Two-electron density-matrix bounds for ClBN⁻ with B–N at 1.8 Å, (12e, 10o)

The model geometry is linear, with these bond lengths in Å: B–N 1.26; B–Cl 1.78. From there B–N is set to 1.8 Å, the pieces moving rigidly. H is the Coulomb Hamiltonian of 12 electrons in the 10 natural orbitals of a ¹A₁ CASSCF/cc-pVDZ solution, with 9 inner orbitals (7 a₁, 1 b₁, 1 b₂) kept full. This finite model is defined by its integrals in double precision, and its lower bounds say nothing about the continuum.

Orbitals (C2v labels; main atomic weights):
1 (b₁), 2 (b₂): Cl 3pπ
3 (a₁): σ(B–Cl); Cl 3p 72%, B 2p 13%
4 (a₁): σ(B–N); N 2p 51%, B 2s 33%
5 (b₁), 6 (b₂): π(B–N); N 2p 65%, B 2p 33%
7 (b₁), 8 (b₂): π*(B–N); B 2p 60%, N 2p 35%
9 (a₁): σ*(B–N); N 2p 43%, B 2s 43%
10 (a₁): σ*(B–Cl); B 2p 43%, Cl 3p 19%, non-valence 22%

The determinant Φ with occupations |2222220000⟩ lies at −538.4361 hartree. E is H's lowest singlet eigenvalue, in millihartree (mEh) from there, and −E will be called the correlation energy. How closely does each positivity condition bound E, and what does it forbid?

Energy bounds are rounded outwards (lower ones down, upper ones up). The gaps and percentages that follow come from the printed numbers, and are rounded down where marked ≥.

⟨H⟩ is linear in the one- and two-electron density matrices (the moments), so its minimum under conditions that every state obeys is a lower bound, here certified in interval arithmetic. The minimizing moments are called the optimum. With annihilators a, occupations n = a†a and their total N, ⟨B†B⟩ ≥ 0 for any linear combination B of monomials aa (D), a†a† (Q) or a†a (G). For aaa (T1) or a†aa (T2), the three-electron terms cancel in ⟨B†B + BB†⟩ ≥ 0. The moments are spin-invariant, and obey the sum rules ⟨X(N − 12)⟩ = ⟨XS_z⟩ = 0 for X = 1 or a†a. So the 12 electrons form 21 singlet and 45 triplet pairs, and the 8 holes 10 and 18. The 755 distinct moments fill blocks of these sizes.
operators | A₁ | A₂ | B₁ | B₂
D, Q, spin 0 | 22 | 9 | 12 | 12
D, Q, spin 1 | 12 | 9 | 12 | 12
G, spin 0 | 34 | 18 | 24 | 24
G, spin 1 | 34 | 18 | 24 | 24
T1, spin 1/2 | 92 | 72 | 83 | 83
T1, spin 3/2 | 28 | 36 | 28 | 28
T2, spin 1/2 | 280 | 216 | 252 | 252
T2, spin 3/2 | 120 | 108 | 111 | 111

H couples Φ by V = 147 mEh to a function with occupations |2222022000⟩ that lies Δ = 421 above it, so those two alone reach about Δ/2 − √(V² + Δ²/4) = −46. Full CI (3,588 ¹A₁ functions) gives a state Ψ with the leading weights |2222220000⟩ 0.795, |2222022000⟩ 0.035, |2222200200⟩ 0.035, |2222111100⟩ 0.032, |2221121010⟩ 0.025, |2221210110⟩ 0.025 and occupations 1.997, 1.997, 1.980, 1.897, 1.837, 1.837, 0.166, 0.166, 0.107, 0.018. Ψ proves E ≤ −211.29 and is numerically exact, so a lower bound's gap to that is its own slack. Among cheaper upper bounds, CISD (97 functions) gives −176, CISDT (473 functions) gives −180 and CISDTQ (1,435 functions) gives −207.9.

In the ladder, Pauli caps each spin orbital at one electron. An eigenvalue is the least value of a condition's mean square over B with coefficients of norm 1, and the last column has those below −10⁻⁵ of the next two conditions, at each optimum.
conditions | E ≥ | gap | gap over −E | seconds | eigenvalues
D | −11384 | 11172.71 | 5288% | 0.5 | Q −5.0, G −30
D+Pauli | −10318 | 10106.71 | 4783% | 0.5 | Q −1.0, G −10
DQ | −1546 | 1334.71 | 632% | 0.4 | G −2.3, T1 −0.50
DG | −246.8 | 35.51 | 17% | 0.6 | Q −0.11, T1 −0.10
DQG | −234.0 | 22.71 | 11% | 0.7 | T1 −0.015, T2 −0.022
DQG+T1 | −225.71 | 14.42 | 6.8% | 1.7 | T2 −0.013
DQG+T2 | −215.10 | 3.81 | 1.8% | 12 | –
DQG+T1+T2 | −215.10 | 3.81 | 1.8% | 15 | –

D alone lets orbital 3 [σ(B–Cl)] hold 5.23 electrons, and Pauli closes 9.5% of the D gap.

The D+Pauli optimum violates Q, for example on orbital 1 [Cl 3pπ]. For B = a†₁↑a†₁↓, B†B = (1−n₁↑)(1−n₁↓) = 1 − n₁↑ − n₁↓ + n₁↑n₁↓ has the rounded mean 0.000 in Ψ, but −0.976 in that optimum. In all, Q closes 87% of the D+Pauli gap. Imposing this inequality alone gives E ≥ −9710, or 6.9% of the gain from Q.

The DQ optimum violates G, for example on orbitals 5, 6 [π(B–N)] and 7, 8 [π*(B–N)]. Take B₁ = a†₅↑a₇↑ and B₂ = a†₆↓a₈↓.
rounded mean of | Ψ | DQ
B₁†B₁ = (1−n₅↑)n₇↑ = n₇↑ − n₅↑n₇↑ | 0.071 | 0.142
B₂†B₂ = (1−n₆↓)n₈↓ = n₈↓ − n₆↓n₈↓ | 0.071 | 0.142
B₁†B₂ = a†₇↑a₅↑a†₆↓a₈↓ = −a†₆↓a†₇↑a₈↓a₅↑ | −0.021 | 0.698
In the last column the cross term's size exceeds the Cauchy–Schwarz limit √(0.142×0.142) = 0.142. For B = B₁ − B₂, ⟨B†B⟩ = 0.142 + 0.142 − 2×0.698 = −1.112, against 0.184 in Ψ. In all, G closes 98% of the DQ gap. Imposing this 2×2 block alone gives E ≥ −1541, or 0.4% of the gain from G. All of G on these 4 orbitals gives E ≥ −1480, or 5.0% of that gain.

The DG optimum violates Q, for example on orbitals 5 [π(B–N)] and 7 [π*(B–N)]. Take B₁ = a†₇↑a†₇↓ and B₂ = a†₅↑a†₅↓.
rounded mean of | Ψ | DG
B₁†B₁ = (1−n₇↑)(1−n₇↓) = 1 − n₇↑ − n₇↓ + n₇↑n₇↓ | 0.883 | 0.885
B₂†B₂ = (1−n₅↑)(1−n₅↓) = 1 − n₅↑ − n₅↓ + n₅↑n₅↓ | 0.049 | 0.032
B₁†B₂ = a₇↓a₇↑a†₅↑a†₅↓ = a†₅↑a†₅↓a₇↓a₇↑ | −0.196 | −0.217
In the last column the cross term's size exceeds the Cauchy–Schwarz limit √(0.885×0.032) = 0.168. For B = B₁ + 3B₂, ⟨B†B⟩ = 0.885 + 9×0.032 − 6×0.217 = −0.129, against 0.148 in Ψ. In all, Q closes 36% of the DG gap. Imposing this 2×2 block alone gives E ≥ −246.5, or 2.3% of the gain from Q. All of Q on these 2 orbitals gives E ≥ −246.5, or 2.3% of that gain.

The DQG optimum violates T1, for example on orbitals 4 [σ(B–N)], 5 [π(B–N)] and 7 [π*(B–N)]. Take B₁ = a₇↑a₄↓a₄↑ and B₂ = a₇↑a₅↓a₅↑ (braces are anticommutators).
rounded mean of | Ψ | DQG
{B₁†, B₁} = n₄↑n₄↓n₇↑ + (1−n₄↑)(1−n₄↓)(1−n₇↑) = 1 − n₄↑ − n₄↓ − n₇↑ + n₄↑n₄↓ + n₄↑n₇↑ + n₄↓n₇↑ | 0.074 | 0.078
{B₂†, B₂} = n₅↑n₅↓n₇↑ + (1−n₅↑)(1−n₅↓)(1−n₇↑) | 0.005 | 0.000
{B₁†, B₂} = [n₇↑ + (1−n₇↑)]a†₄↑a†₄↓a₅↓a₅↑ = a†₄↑a†₄↓a₅↓a₅↑ | 0.011 | 0.019
In the last column B₂ has a mean square of about zero, which by Cauchy–Schwarz leaves no room for such a cross term. For B = B₁ − 3B₂, ⟨B†B + BB†⟩ = 0.078 + 9×0.000 − 6×0.019 = −0.036, against 0.053 in Ψ. In all, T1 closes 37% of the DQG gap. Imposing this 2×2 block alone gains next to nothing. All of T1 on these 3 orbitals gains next to nothing.

The DQG optimum violates T2, for example on orbitals 4 [σ(B–N)], 7, 8 [π*(B–N)] and 9 [σ*(B–N)]. Take B₁ = a†₈↓a₉↑a₈↑, B₂ = a†₇↓a₉↑a₇↑ and B₃ = a†₄↓a₉↑a₄↑.
rounded mean of | Ψ | DQG
{B₁†, B₁} = n₈↑(1−n₈↓)n₉↑ + (1−n₈↑)n₈↓(1−n₉↑) = n₈↓ − n₈↑n₈↓ + n₈↑n₉↑ − n₈↓n₉↑ | 0.0216 | 0.0192
{B₂†, B₂} = n₇↑(1−n₇↓)n₉↑ + (1−n₇↑)n₇↓(1−n₉↑) | 0.0216 | 0.0192
{B₃†, B₃} = n₄↑(1−n₄↓)n₉↑ + (1−n₄↑)n₄↓(1−n₉↑) | 0.0172 | 0.0170
{B₁†, B₂} = [n₉↑ + (1−n₉↑)]a†₇↓a†₈↑a₈↓a₇↑ = a†₇↓a†₈↑a₈↓a₇↑ | −0.0146 | −0.0201
{B₁†, B₃} = [n₉↑ + (1−n₉↑)]a†₄↓a†₈↑a₈↓a₄↑ = a†₄↓a†₈↑a₈↓a₄↑ | 0.0040 | 0.0072
{B₂†, B₃} = [n₉↑ + (1−n₉↑)]a†₄↓a†₇↑a₇↓a₄↑ = a†₄↓a†₇↑a₇↓a₄↑ | 0.0040 | 0.0072
For B = B₁ + B₂ − B₃, the last column gives ⟨B†B + BB†⟩ = 0.0192 + 0.0192 + 0.0170 − 2×0.0201 − 2×0.0072 − 2×0.0072 = −0.0136, against 0.0152 in Ψ. In all, T2 closes 83% of the DQG gap. Imposing this 3×3 block alone gives E ≥ −233.7, or 1.6% of the gain from T2. All of T2 on these 4 orbitals gives E ≥ −233.7, or 1.6% of that gain.

The DQG+T1 optimum violates T2, for example on orbitals 4 [σ(B–N)], 5, 6 [π(B–N)] and 7 [π*(B–N)]. Take B₁ = a†₇↓a₇↑a₅↑, B₂ = a†₆↓a₆↑a₅↑ and B₃ = a†₄↓a₅↑a₄↑.
rounded mean of | Ψ | DQG+T1
{B₁†, B₁} = n₅↑n₇↑(1−n₇↓) + (1−n₅↑)(1−n₇↑)n₇↓ = n₇↓ + n₅↑n₇↑ − n₅↑n₇↓ − n₇↑n₇↓ | 0.0195 | 0.0197
{B₂†, B₂} = n₅↑n₆↑(1−n₆↓) + (1−n₅↑)(1−n₆↑)n₆↓ | 0.0182 | 0.0178
{B₃†, B₃} = n₄↑(1−n₄↓)n₅↑ + (1−n₄↑)n₄↓(1−n₅↑) | 0.0182 | 0.0163
{B₁†, B₂} = [n₅↑ + (1−n₅↑)]a†₆↓a†₇↑a₇↓a₆↑ = a†₆↓a†₇↑a₇↓a₆↑ | 0.0049 | 0.0082
{B₁†, B₃} = −[n₅↑ + (1−n₅↑)]a†₄↓a†₇↑a₇↓a₄↑ = −a†₄↓a†₇↑a₇↓a₄↑ | −0.0040 | −0.0076
{B₂†, B₃} = −[n₅↑ + (1−n₅↑)]a†₄↓a†₆↑a₆↓a₄↑ = −a†₄↓a†₆↑a₆↓a₄↑ | 0.0123 | 0.0157
For B = B₁ − B₂ + B₃, the last column gives ⟨B†B + BB†⟩ = 0.0197 + 0.0178 + 0.0163 − 2×0.0082 − 2×0.0076 − 2×0.0157 = −0.0092, against 0.0135 in Ψ. In all, T2 closes 74% of the DQG+T1 gap. Imposing this 3×3 block alone gives E ≥ −225.39, or 3.0% of the gain from T2. All of T2 on these 4 orbitals gives E ≥ −225.23, or 4.5% of that gain.

The optima's moments, here and above, are uncertified. In this selection, n with no arrow counts both spins, and S is an orbital's spin.
rounded mean of | Ψ | DQG+T1+T2 | DQG+T1 | DQG | DQ
n₁, n₂ | 1.997 | 1.996 | 1.994 | 1.994 | 1.463
n₃ | 1.980 | 1.979 | 1.978 | 1.972 | 1.581
n₄ | 1.897 | 1.891 | 1.886 | 1.881 | 1.125
n₅, n₆ | 1.837 | 1.828 | 1.822 | 1.815 | 1.216
n₇, n₈ | 0.166 | 0.175 | 0.179 | 0.186 | 1.182
n₉ | 0.107 | 0.114 | 0.123 | 0.130 | 1.051
n₁₀ | 0.018 | 0.018 | 0.022 | 0.025 | 0.522
a†₇↑a†₇↓a₅↓a₅↑ | −0.196 | −0.198 | −0.206 | −0.208 | −0.077
a†₉↑a†₉↓a₄↓a₄↑ | −0.123 | −0.126 | −0.135 | −0.122 | −0.093
a†₁₀↑a†₁₀↓a₃↓a₃↑ | −0.066 | −0.067 | −0.072 | −0.088 | −0.061
S₅·S₆ | −0.022 | −0.024 | −0.028 | −0.031 | 0.042
S₅·S₇ | −0.022 | −0.021 | −0.025 | −0.022 | 0.186

So −215.10 ≤ E ≤ −211.29. CISD provably holds at least 176/234.0 ≥ 75.2% of the correlation energy by DQG, and 176/215.10 ≥ 81.8% by DQG+T1+T2.